Saturation field of competing exchange on the line graph of the hyperkagome lattice, J = (1, 1, −1)

Spins 1/2 sit on the infinite line graph of the hyperkagome lattice (a site on each of its bonds, with two sites joined if those bonds meet). Its 3D cell has twelve sites (A1 to A12), and A7(0,0,−1) is A7 shifted by (0,0,−1) cells. Each cell's 36 bonds form three symmetry classes:
class 1, J₁ = 1: A1–A2, A1–A4, A2–A4, A3–A6, A3–A8, A5–A9, A5–A11, A6–A8, A7–A10, A7–A12, A9–A11, A10–A12 (making triangles)
class 2, J₂ = 1: A1–A3, A1–A7(0,0,−1), A2–A8, A2–A11, A3–A7, A4–A5, A4–A12(0,0,−1), A5–A12(0,−1,−1), A6–A9(−1,0,0), A6–A10, A8–A11(−1,0,0), A9–A10(0,−1,−1) (making chains)
class 3, J₃ = −1: A1–A8, A1–A12(0,0,−1), A2–A3, A2–A5, A3–A10, A4–A7(0,0,−1), A4–A11, A5–A10(0,−1,−1), A6–A7, A6–A11(−1,0,0), A8–A9(−1,0,0), A9–A12(0,−1,−1) (making chains)
H = Σ J Sᵢ·Sⱼ − h Σ Sᶻᵢ counts each bond once, with ħ = 1. Bound h*, the least h at which the fully polarized state is a ground state.

Bounds are rounded outwards (lower ones down, upper ones up), and a tiny safety margin can shift even round values. Gaps and percentages come from the printed bounds.

Let p₁, p₂, p₃ average the singlet projector Π = 1/4 − S·S by class, and n average ν = 1/2 − Sᶻ. A cell's energy exceeds the polarized state's by −12p₁ − 12p₂ + 12p₃ + 12hn. Since 0 ≤ Πᵢⱼ ≤ νᵢ + νⱼ, and the antiferromagnetic couplings sum to 4 at A1, h* ≤ 4.

Give a magnon, or one flipped spin, the amplitudes u = 0, −1, −1, 1, −1, 1, 1, 0, 0, −1, 1, 0 on A1, A2, A3, A4, A5, A6, A7, A8, A9, A10, A11, A12 in every cell. A bond's Π is then (Δu)²/2, and by class Σ(Δu)² is 8 × 1² + 4 × 2² = 24, 8 × 1² + 4 × 2² = 24 and 0. So h* ≥ (24 + 24)/(2 × 8) = 3.

Each of these optimized states lies below the polarized one for h under its entry, by interval arithmetic.
state | h* ≥
two magnons over 3000 nearby relative positions, with Bloch phases (0°, 180°, 0°) per cell | 3.001
twelve unentangled spins, repeated by (1,0,0) (0,1,0) (0,0,1), with n = 0.07 | 2.804
two 12-site clusters, repeated by (1,1,0) (1,0,1) (0,1,1), with n = 0.01 | 2.985
two 12-site clusters joined by six 4-site gates, repeated by (1,1,0) (1,0,1) (0,1,1), with n = 0.02 | 2.986
A search for compact bound states of three or four magnons found none that beats one magnon.

Spread the coefficients of −12p₁ − 12p₂ + 12p₃ + 12hn over a cluster to make an operator W, perhaps with added terms whose weights cancel over equivalent places. If W ≥ 0, then summing its symmetry copies shows that no state lies below the polarized one, so h* ≤ h. Here are six of 50 clusters tried with tuned weights, each the best trade-off of bound and simplicity in its size range, except IV, picked as a weaker contrast:
I, A1 with two of its six neighbours and two further sites: A1, A2, A4, A5, A11
II, A1 with its six neighbours: A1, A2, A4, A8, A12(0,0,−1), A3, A7(0,0,−1)
III, A1 with its six neighbours and two further sites: A1, A2, A4, A8, A12(0,0,−1), A3, A7(0,0,−1), A6, A10(0,0,−1)
IV, a class-1 triangle with its six neighbours: A1, A2, A4, A3, A5, A8, A11, A7(0,0,−1), A12(0,0,−1)
V, a class-1 triangle with its six neighbours and three further sites: A1, A2, A4, A3, A5, A8, A11, A7(0,0,−1), A12(0,0,−1), A6, A9, A10(0,0,−1)
VI, A1 with its six neighbours and seven further sites: A1, A2, A4, A5, A11, A9, A8, A12(0,0,−1), A3, A7(0,0,−1), A6, A10(0,0,−1), A5(0,1,0), A11(−1,0,0)
The table has the best h at which a search by Newton's method certified each, to 0.001, with the number of free weights in brackets.
cluster | sites | equal weights | tuned weights | added pair terms | added three-site terms | gap relative to 3.001 | seconds
I | 5 | 4.083 | 3.161 (4) | 3.073 (8) | 3.073 (13) | 2.4% | 0.6
II | 7 | 3.922 | 3.112 (7) | 3.039 (17) | 3.037 (39) | 1.2% | 2
III | 9 | 4.256 | 3.067 (10) | 3.039 (28) | 3.036 (86) | 1.2% | 4
IV | 9 | 3.751 | 3.092 (2) | 3.027 (4) | 3.027 (8) | 0.87% | 2
V | 12 | 3.950 | 3.039 (4) | 3.027 (10) | not run | 0.87% | 5
VI | 14 | 4.238 | 3.039 (19) | 3.025 (81) | not run | 0.80% | 59

At h = 3.04, number the sites of V from 1 to 12 and share out these weights evenly:
Π, class 1, total −12: −5.3 over 1–2, 1–3, 2–3; 0.9 over 4–6, 5–7, 8–9; −7.6 over 4–10, 5–11, 6–10, 7–11, 8–12, 9–12
Π, class 2, total −12: −12 over 1–4, 1–8, 2–6, 2–7, 3–5, 3–9
Π, class 3, total 12: 12 over 1–6, 1–9, 2–4, 2–5, 3–7, 3–8
ν, total 36.48: 17.28 over 1, 2, 3; 13.6 over 4, 5, 6, 7, 8, 9; 5.6 over 10, 11, 12
With 1 to 6 flipped spins, W's lowest levels are 0.0025, 0.0019, 0.22, 0.83, 2.4, 4.5, and no other sector of flipped spins goes below the least of them. Interval Cholesky factorization proves W ≥ 0.0018 outside the polarized state, where it vanishes, so h* ≤ 3.04. The table's 3.039 comes from a separate certificate at that h, with the weights tuned to seven decimals.

The best upper bound is the table's entry for VI with added pair terms, whose certificate isn't printed. So 3.001 ≤ h* ≤ 3.025. Cluster VI closes 98% of the distance from 4 to 3.001.